Weighted Anderson clusters for the spin-(3/2, 1, 1) Heisenberg trimerized chain with biquadratic exchange

Each cell n ∈ ℤ has spins aₙ, bₙ and cₙ of lengths 3/2, 1 and 1 (ħ = 1), and

H = Σₙ [−aₙ·bₙ − bₙ·cₙ + cₙ·aₙ₊₁ − 0.2 [(aₙ·bₙ)² + (bₙ·cₙ)²] + 0.2 (cₙ·aₙ₊₁)²].

Bound the ground-state energy per cell, e, by sharing each coupling among its copies in a finite cluster, equally and then optimally.

Gaps come from the printed, rounded bounds.

If the translates of K add up to H, then e is at least K's lowest level. All bounds are verified and rounded outwards. On the consecutive sites c₁, a₂, b₂, c₂, a₃, b₃ (written c₁…b₃), equal shares give

K = −(1/2) (a₂·b₂ + a₃·b₃) − b₂·c₂ + (1/2) (c₁·a₂ + c₂·a₃) − (1/10) [(a₂·b₂)² + (a₃·b₃)²] − (1/5) (b₂·c₂)² + (1/10) [(c₁·a₂)² + (c₂·a₃)²].

The lowest sectors of K begin at −4.252 for total spin 0 (18 multiplets), −4.214 for 1 (46), −4.133 for 2 (56) and −3.991 for 3 (48). So e ≥ −4.252.

The lowest multiplet has ⟨a₂·b₂⟩ = 1.459 and ⟨a₃·b₃⟩ = 1.492; ⟨c₁·a₂⟩ = −2.21 and ⟨c₂·a₃⟩ = −2.12; ⟨(a₂·b₂)²⟩ = 2.230 and ⟨(a₃·b₃)²⟩ = 2.247; ⟨(c₁·a₂)²⟩ = 5.27 and ⟨(c₂·a₃)²⟩ = 5.00. To first order, moving part of a positive coupling to a copy with a higher mean, or of a negative coupling to a copy with a lower mean, raises the level, though the joint optimum need not follow this for every copy. Optimizing and rounding gives

K = −0.25 a₂·b₂ − 0.75 a₃·b₃ − b₂·c₂ + c₂·a₃ − 0.25 (a₂·b₂)² + 0.05 (a₃·b₃)² − 0.2 (b₂·c₂)² + 0.2 (c₂·a₃)².

The lowest sectors of K begin at −4.246 for total spin 0, −4.246 for 1, −4.246 for 2 and −4.163 for 3. So e ≥ −4.246. These shares leave c₁ out altogether.

Matrix-product states of bond dimension χ give e ≤ −4.134 (χ = 2), −4.162 (χ = 4), −4.173 (χ = 8), −4.176 (χ = 16) and −4.177 (χ = 32 to 48). For 7 of the 14 clusters tried, picked by their results, the table has the lower bound with equal shares, that level's total spin, and the bound with optimized shares. A gap is the distance to −4.177 as a fraction of that bound's depth below the infinite-temperature energy of −4/15.

cluster | spins | states | equal shares | total spin | gap | optimized | gap | time
c₁…c₂ | 4 | 108 | −4.258 | 5/2 | 2.1% | −4.258 | 2.1% | 0.02 s
c₁…a₃ | 5 | 432 | −4.246 | 1 | 1.8% | −4.246 | 1.8% | 0.07 s
c₁…b₃ | 6 | 1296 | −4.252 | 0 | 1.9% | −4.246 | 1.8% | 0.2 s
b₁…b₃ | 7 | 3888 | −4.221 | 1 | 1.1% | −4.216 | 1.0% | 0.4 s
c₁…c₃ | 7 | 3888 | −4.238 | 1 | 1.6% | −4.224 | 1.2% | 0.4 s
a₁…a₃ | 7 | 5184 | −4.232 | 3/2 | 1.4% | −4.217 | 1.0% | 0.5 s
b₁…c₃ | 8 | 11664 | −4.216 | 2 | 1.0% | −4.207 | 0.77% | 1 s

So −4.207 ≤ e ≤ −4.177. The lower bound comes from the row b₁…c₃, whose shares are listed below. On c₁…b₃ optimizing gains 0.006. With the rest kept equal, reweighting aₙ·bₙ alone recovers 99% of the unrounded gain; cₙ·aₙ₊₁ alone, 92%; (aₙ·bₙ)² alone, 82%; (cₙ·aₙ₊₁)² alone, 75% (separate gains need not add up).

On b₁…c₃, the rounded shares below, listed from left to right, prove e ≥ −4.207. At the optimum, some state of the lowest level gives all copies of a term one mean. The means are uncertified.

term | copies' means at equal shares | new shares | common mean at the optimum | trial state
aₙ·bₙ | 1.47, 1.48 | −0.57, −0.43 | 1.475 | 1.469
bₙ·cₙ | 0.98, 0.94, 0.99 | −0.2, −0.67, −0.13 | 0.969 | 0.959
cₙ·aₙ₊₁ | −2.14, −2.09 | 0.41, 0.59 | −2.100 | −2.070
(aₙ·bₙ)² | 2.24, 2.24 | −0.08, −0.12 | 2.238 | 2.235
(bₙ·cₙ)² | 1.00, 1.00, 1.00 | −0.03, −0.21, 0.04 | 1.000 | 1.001
(cₙ·aₙ₊₁)² | 5.05, 4.91 | 0.08, 0.12 | 4.926 | 4.837

Periodic rings have the uncertified energies per cell −4.2452 for 2 cells (below [−4.207, −4.177]) and −4.0411 for 3 (above).

With coupling J on (cₙ·aₙ₊₁)², the cluster c₁…b₃ has these rounded best shares. The upper bounds use χ ≤ 16.

J | equal-share bound | shares of aₙ·bₙ | cₙ·aₙ₊₁ | (aₙ·bₙ)² | (cₙ·aₙ₊₁)² | e ≥ | e ≤
0.1 | −4.779 | −0.75, −0.25 | 0.25, 0.75 | 0, −0.2 | 0, 0.1 | −4.767 | −4.677
0.3 | −3.758 | −0.35, −0.65 | 0.15, 0.85 | −0.1, −0.1 | 0.05, 0.25 | −3.756 | −3.715
0.4 | −3.392 | −0.34, −0.66 | 0.18, 0.82 | −0.12, −0.08 | 0.06, 0.34 | −3.326 | −3.308
0.6 | −3.015 | −0.1, −0.9 | 0, 1 | 0, −0.2 | 0, 0.6 | −2.906 | −2.861